Three proposed lower bounds for three attracting masses, 2, 2 and 3

In the 3D continuum (ħ = 1), three particles with masses 2, 2 and 3 have
H = p₁²/4 + p₂²/4 + p₃²/6 − 5/r₁₂ − 3/r₁₃ − 2/r₂₃.
E is the bottom of the spectrum at zero total momentum, with no exchange symmetry imposed.
Test these claims.
(a) The local energy of exp(−5r₁₂/2 − 1.8r₁₃ − 1.2r₂₃) is at least its value for a large triangle, where the 1/r terms vanish and no cosine exceeds 1: E ≥ (−25/2 − 5.4 − 2.4 − 9 − 6 − 2.88)/4.
(b) Give the pairs 4/7, 5/7 and 5/7 of their own relative kinetic energy, which divides their ground states by those numbers: E ≥ −(25/2)/(4/7) − 5.4/(5/7) − 2.4/(5/7).
(c) The local energy of exp(−5r₁₂ − 3.6r₁₃ − 2.4r₂₃) is −20.3 − 9·cos θ₁ − 6·cos θ₂ − 2.88·cos θ₃, with θᵢ the angle at i. A triangle's cosines sum to at most 3/2, at 60°, so E ≥ −20.3 − (9 + 6 + 2.88)/2.

Final and intermediate bounds are rounded outwards (lower ones down, upper ones up), with their coefficients rounded in the safe direction. Gaps come from the printed bounds.

1. A trial state. Any state's mean energy bounds E from above. Put r₁₂ = x + y, r₁₃ = x + z, r₂₃ = y + z, with volume r₁₂r₁₃r₂₃ dx dy dz. For the weight exp(−αx − βy − γz), let Π = αβγ. In units of 1/Π³, the overlap (the integral of 1) is 2(α + β + γ)(αβ + αγ + βγ) − 4Π, and the integral of 1/r₁₂ is 2α²β² + (α + β + γ)Π. By parts, ψ = e^(−F) has ⟨p²⟩ = ⟨∇²F⟩/2. Take ψ = exp(−5r₁₂/2 − 2r₁₃ − 3r₂₃/2).
ψ² has (α, β, γ) = (9, 8, 7), Π = 504 and overlap 2·24·191 − 4·504 = 7152. 1/r₁₂ gives 2·72² + 12096 = 22464, 1/r₁₃ gives 2·63² + 12096 = 20034 and 1/r₂₃ gives 2·56² + 12096 = 18368.
Then p₁² gives (5/2)·22464 + 2·20034 = 96228, p₂² gives (5/2)·22464 + (3/2)·18368 = 83712 and p₃² gives 2·20034 + (3/2)·18368 = 67620. The kinetic energy is (1/4)·96228 + (1/4)·83712 + (1/6)·67620 = 56255 and the net attraction is 5·22464 + 3·20034 + 2·18368 = 209158.
Multiplying the exponents by λ gives ⟨H⟩ ≤ 7.8657λ² − 29.244λ. At λ ≈ 1.859, E ≤ −29.244²/(4·7.8657) ≤ −27.18.

2. A bound that holds. Each of these momenta is conjugate to its pair's separation, and is squared using p₁ + p₂ + p₃ = 0:
k₁₂ = 0.45p₁ − 0.55p₂, k₁₂² = 0.45p₁² + 0.55p₂² − 0.2475p₃²
k₁₃ = 0.4p₁ − 0.6p₃, k₁₃² = 0.4p₁² − 0.24p₂² + 0.6p₃²
k₂₃ = p₂/2 − p₃/2, k₂₃² = −p₁²/4 + p₂²/2 + p₃²/2
The kinetic energy is at least 0.406k₁₂² + 0.286k₁₃² + 0.19k₂₃², term by term:
p₁²: 0.45·0.406 + 0.4·0.286 − (1/4)·0.19 ≤ 1/4
p₂²: 0.55·0.406 − 0.24·0.286 + (1/2)·0.19 ≤ 1/4
p₃²: −0.2475·0.406 + 0.6·0.286 + (1/2)·0.19 ≤ 1/6
As ak² − g/r ≥ −g²/(4a), E ≥ −(25/0.406 + 9/0.286 + 4/0.19)/4 ≥ −28.53.

3. The claims.
(a) comes to −9.55 (rounded down), and is false: the trial state lies at least 17.63 below it. Those exponents are half the cusp values, so −5/(2r₁₂) − 3/(2r₁₃) − 1/r₂₃ is left over and the local energy has no lower bound.
(b) comes to −32.80 (rounded down), and is sound. At zero total momentum the pairs' kinetic energies add up to the total with the weights (mᵢ + mⱼ)/7, which are 4/7, 5/7 and 5/7.
(c) comes to −29.24. That's true, as E ≥ −28.53, but the argument fails. With unequal weights the equilateral triangle isn't the worst: the cosine terms reach 9 + 6 − 2.88 = 12.12, not 8.94.

Result: −28.53 ≤ E ≤ −27.18. Relative to the trial state's total binding, 27.18, the gaps are 5.0% (shared kinetic energy) and 20.7% (claim (b)).